¹³⁸Sn in the f7/2–p3/2–p1/2–h9/2–f5/2 shell model with a contact force, spin 2

¹³⁸Sn is modelled as six neutrons outside an inert ¹³²Sn core, in the finite basis of the orbits 1f7/2, 2p3/2, 2p1/2, 0h9/2 and 1f5/2 at ε = 0, 0.9, 1.4, 1.6 and 2 MeV. They interact only through the contact force −C b³ δ(r₁ − r₂), for oscillator orbitals of length b, with C = 60 MeV. Bound E, the lowest of the 3,893 levels with spin I = 2.

Bounds are rounded outwards (lower ones down, upper ones up). Gaps come from the printed numbers, and each set of other percentages is rounded to sum to 100%, counting any unlisted rest.

Some diagonal elements of the interaction V, in MeV:
f7/2–f7/2, J = 0, 2, 4, 6: −2.07, −0.49, −0.24, −0.12
f7/2–p3/2, J = 2…5: −0.66, 0, −0.20, 0
f7/2–p1/2, J = 3, 4: 0, −0.29
p3/2–p3/2, J = 0, 2: −1.74, −0.35
p3/2–p1/2, J = 1, 2: 0, −0.69
p1/2–p1/2, J = 0: −0.87
Between J = 0 pairs in f7/2, p3/2, p1/2, h9/2, f5/2, V ≈ [−2.07, −0.91, −0.64, −1.14, −1.79; −0.91, −1.74, −1.23, −0.68, −0.79; −0.64, −1.23, −0.87, −0.48, −0.56; −1.14, −0.68, −0.48, −2.37, −0.99; −1.79, −0.79, −0.56, −0.99, −1.55].

Average over all determinants of (f7/2)⁶. Pair counts times means of the unrounded V are 15·(−0.296) for f7/2–f7/2. With Σε = 0, this centroid, taken without regard to spin, is −4.44.

H is the sum over 15 pairs of V + (ε₁ + ε₂)/5, whose lowest eigenvalues are at least −5.178 (J = 0), −1.767 (J = 2), −1.240 (J = 0) and −0.978 (J = 4). So E ≥ 15·(−5.178) ≥ −77.67. By Yang's bound one pair state holds at most 6·26/(2·30) = 13/5 pairs, so filling the multiplets gives E ≥ (13/5)·(−5.178) + (62/5)·(−1.767) ≥ −35.38.

Minimizing ⟨H⟩ over two-body density matrices that obey necessary conditions gives a lower bound. Coupled to good angular momentum, the matrix has 241 entries, with ⟨I²⟩ = 6 (which fixes the spin only on average). D, Q and G require ⟨O†O⟩ ≥ 0 for O = aa, a†a† and a†a, and T1 and T2 require ⟨O†O + OO†⟩ ≥ 0 for a†a†a† and a†a†a, in blocks labelled by the rank of O. Where a row's optimum clearly violates a block not yet imposed, one is named.
conditions | blocks, largest size | E ≥ | gap | violated eigenvalue | time
D | 9, 11 | −53.67 | 1209% | G(1): −1.4 | 50 ms
DQ | 18, 11 | −53.67 | 1209% | G(1): −1.4 | 90 ms
DG | 19, 20 | −11.54 | 89% | T2(3/2): −0.036 | 0.2 s
DQG | 28, 20 | −11.54 | 89% | T2(3/2): −0.036 | 0.3 s
+T1 | 40, 65 | −11.54 | 89% | T2(3/2): −0.036 | 3 s
+T2 | 53, 204 | −11.37 | 84% | – | 51 s
From above, diagonalization (43,396 states, 3 s) gives −8.20. So −11.37 ≤ E ≤ −8.20 MeV, with the lower bound from the +T2 row, whose own certificate isn't printed. Gaps to that upper bound are shares of 3.76 MeV, the trial state's gain below the centroid.

In the trial state, the DQG certificate's squares make up its gap of 3.34 MeV (G 97%, D 3%). Of its 10 G blocks, these matter most. Listed, from unrounded values, are the lowest eigenvalue at the DQ optimum, the MeV lost if the block is dropped, its squares' value in the trial state, and the main transitions in its leading square.
block | eigenvalue | loss | value | transitions
(1) | −1.43 | 5.5 | 0.40 | 30% f5/2→f7/2, 17% f7/2→f7/2, 14% h9/2→h9/2
(3) | −1.29 | 1.5 | 1.22 | 36% h9/2→h9/2, 11% f5/2→f5/2, 10% h9/2→f5/2
(5) | −0.77 | 0.92 | 0.73 | 84% h9/2→h9/2, 7% h9/2→f5/2, 4% f5/2→h9/2
(2) | −1.36 | 0.051 | 0.49 | 17% p3/2→f7/2, 17% f5/2→f7/2, 12% p1/2→p3/2
(4) | −0.85 | 0.024 | 0.36 | 27% h9/2→f7/2, 21% f5/2→f7/2, 9% h9/2→p3/2

The orbits' occupations (uncertified), and the number of pairs in the fullest J = 0 state:
optimum | f7/2 | p3/2 | p1/2 | h9/2 | f5/2 | pairs
DQ | 1.92 | 1.29 | 0.71 | 1.20 | 0.88 | 10.86
DQG | 3.37 | 0.87 | 0.32 | 0.72 | 0.72 | 2.38
+T1 | 3.37 | 0.87 | 0.32 | 0.72 | 0.72 | 2.38
+T2 | 3.30 | 0.90 | 0.34 | 0.73 | 0.73 | 2.37
diagonalization | 3.40 | 1.04 | 0.34 | 0.58 | 0.64 | 1.37

The lowest level of each of these spins, with the same H, has these two lower bounds and upper bound:
I | DQG | +T2 | E ≤
0 | −11.63 | −11.53 | −11.51
2 | −11.54 | −11.37 | −8.20
4 | −11.33 | −10.98 | −7.54
6 | −10.96 | −10.30 | −7.28
8 | −10.43 | −9.33 | −6.49
10 | −9.66 | −8.05 | −3.76
Above the I = 0 level, I = 2 lies at 0.14 to 3.33, I = 4 lies at 0.53 to 3.99 and I = 6 lies at 1.21 to 4.25 MeV, and I = 8 and 10 lie above it too. A mixture of the I = 0 and 8 trial states has the same ⟨I²⟩ as I = 2 and an energy of at most −11.09, so no further positivity condition could lift that spin's bound above that energy.